Consistent marginals for the spin-½ XXZ chain with a three-spin term

Each site n ∈ ℤ has a spin Sₙ of length ½ (ħ = 1), and

H = Σₙ [SˣₙSˣₙ₊₁ + SʸₙSʸₙ₊₁ + 0.5 SᶻₙSᶻₙ₊₁ + 3 (SˣₙSᶻₙ₊₁Sˣₙ₊₂ + SʸₙSᶻₙ₊₁Sʸₙ₊₂)].

Bound the ground-state energy per site, e, by requiring a cluster's density matrix to look translation invariant.

Gaps and percentages come from the printed, rounded numbers.

On S₁S₂S₃, sharing each term equally among its copies gives

K = (1/2) (Sˣ₁Sˣ₂ + Sʸ₁Sʸ₂ + Sˣ₂Sˣ₃ + Sʸ₂Sʸ₃) + (1/4) (Sᶻ₁Sᶻ₂ + Sᶻ₂Sᶻ₃) + 3 (Sˣ₁Sᶻ₂Sˣ₃ + Sʸ₁Sᶻ₂Sʸ₃),

whose translates add up to H. The sectors of K begin at 0.125 for total Sᶻ = −3/2 (1 state), −(7 + √57)/16 ≈ −0.9094 for −½ (3), −0.75 for ½ (3) and 0.125 for 3/2 (1). So e ≥ −0.9094 (bounds are verified and rounded outwards). Averaged over translations, the true state has the same reduced density matrix (marginal) on S₁S₂ and S₂S₃, and minimizing ⟨K⟩ under that condition raises the bound to −0.875. To see what matters, each row below requires one more operator to have the same mean on all its copies in the cluster. Each was picked for its gain and simplicity, from up to 13 tried at that step.

operator | copies' means in the previous optimal density matrix | e ≥ | part of the full gain so far
Sᶻₙ | −0.08, −0.33, −0.08 | −0.875 | 100%

The multipliers of these conditions add terms that cancel between translates. Rounded, they give the certificate

K′ = 0.5 (Sˣ₁Sˣ₂ + Sʸ₁Sʸ₂) + 0.5 (Sˣ₂Sˣ₃ + Sʸ₂Sʸ₃) + 0.25 Sᶻ₁Sᶻ₂ + 0.25 Sᶻ₂Sᶻ₃ + 3 (Sˣ₁Sᶻ₂Sˣ₃ + Sʸ₁Sᶻ₂Sʸ₃) + 0.125 Sᶻ₁ − 0.25 Sᶻ₂ + 0.125 Sᶻ₃.

On ↑↑↓, ↑↓↑, ↓↑↑ the matrix is [[−0.125, 0.25, 0.75], [0.25, 0.125, 0.25], [0.75, 0.25, −0.125]]. The sectors of K′ begin at −0.875 for total Sᶻ = ±½ and 0.125 for ±3/2. So e ≥ −0.875.

On S₁…S₄, equal shares give −0.7779, and equal marginals on S₁S₂S₃ and S₂S₃S₄ give −0.75.

operator | copies' means in the previous optimal density matrix | e ≥ | part of the full gain so far
SˣₙSˣₙ₊₁ + SʸₙSʸₙ₊₁ | −0.02, −0.15, −0.02 | −0.7512 | 96%
SᶻₙSᶻₙ₊₁ | −0.014, 0.014, −0.014 | −0.75 | 100%

Rounded, the multipliers of these conditions give

K″ = 0.5 (Sˣ₁Sˣ₂ + Sʸ₁Sʸ₂) + 0.5 (Sˣ₃Sˣ₄ + Sʸ₃Sʸ₄) + 0.125 Sᶻ₁Sᶻ₂ + 0.25 Sᶻ₂Sᶻ₃ + 0.125 Sᶻ₃Sᶻ₄ + 1.5 (Sˣ₁Sᶻ₂Sˣ₃ + Sʸ₁Sᶻ₂Sʸ₃) + 1.5 (Sˣ₂Sᶻ₃Sˣ₄ + Sʸ₂Sᶻ₃Sʸ₄).

On ↑↑↓↓, ↑↓↑↓, ↑↓↓↑, ↓↑↑↓, ↓↑↓↑, ↓↓↑↑ the matrix is [[0, 0, −0.375, 0.375, 0, 0], [0, −0.125, 0.25, 0.25, 0, 0], [−0.375, 0.25, 0, 0, 0.25, −0.375], [0.375, 0.25, 0, 0, 0.25, 0.375], [0, 0, 0.25, 0.25, −0.125, 0], [0, 0, −0.375, 0.375, 0, 0]]. The sectors of K″ begin at −0.75 for total Sᶻ = 0, −0.628 for ±1 and 0.125 for ±2. So e ≥ −0.75.

Matrix-product states of bond dimension χ give e ≤ −0.493 (χ = 2), −0.524 (χ = 4), −0.538 (χ = 8), −0.541 (χ = 16) and −0.542 (χ = 32). The best product state found has −0.319, so the correlation energy is about 0.223. The table's three lower bounds impose no condition, equal means for the terms of H, and equal marginals. The gap from the third to −0.542 is given relative to the correlation energy.

cluster | states | no condition | terms of H | marginals | gap | time
S₁S₂S₃ | 8 | −0.9094 | −0.9094 | −0.875 | 149% | 0.3 s
S₁…S₄ | 16 | −0.7779 | −0.75 | −0.75 | 93% | 0.03 s
S₁…S₅ | 32 | −0.664 | −0.638 | −0.622 | 36% | 0.04 s
S₁…S₆ | 64 | −0.656 | −0.620 | −0.606 | 29% | 0.06 s
S₁…S₇ | 128 | −0.638 | −0.605 | −0.602 | 27% | 0.2 s
S₁…S₈ | 256 | −0.619 | −0.589 | −0.574 | 14% | 2 s

Hence −0.574 ≤ e ≤ −0.542. The lower bound comes from the marginals on S₁…S₈, by a separate certificate that is not printed. On S₁…S₈, operators outside H close 32% of the gap left at −0.589.

uncertified mean | optimum on 3 spins | on 8 | trial state
SˣₙSˣₙ₊₁ + SʸₙSʸₙ₊₁ | −0.333 | −0.163 | −0.139
SᶻₙSᶻₙ₊₁ | −0.083 | −0.034 | −0.027
SˣₙSᶻₙ₊₁Sˣₙ₊₂ + SʸₙSᶻₙ₊₁Sʸₙ₊₂ | −0.167 | −0.131 | −0.130
Sᶻₙ | −0.167 | −0.035 | −0.044

The optimum has entropy under 0.01 bits on S₁S₂S₃ but 0.92 on S₁S₂, a drop that no translation-invariant state can have. On S₁…S₈ the drop is 0.49 bits.

With coefficient g on O = SˣₙSᶻₙ₊₁Sˣₙ₊₂ + SʸₙSᶻₙ₊₁Sʸₙ₊₂, equal marginals within S₁…S₇ and freshly optimized trial states with χ ≤ 16 give:

g | e ≥ | e ≤ | product state | gap | ⟨O⟩ at the optimum | in the trial state
0.75 | −0.404 | −0.386 | −0.256 | 14% | −0.039 | −0.030
1.5 | −0.437 | −0.417 | −0.271 | 14% | −0.055 | −0.050
3 | −0.602 | −0.541 | −0.319 | 27% | −0.160 | −0.126
4.5 | −0.843 | −0.752 | −0.379 | 24% | −0.164 | −0.148
6 | −1.095 | −0.978 | −0.451 | 22% | −0.170 | −0.153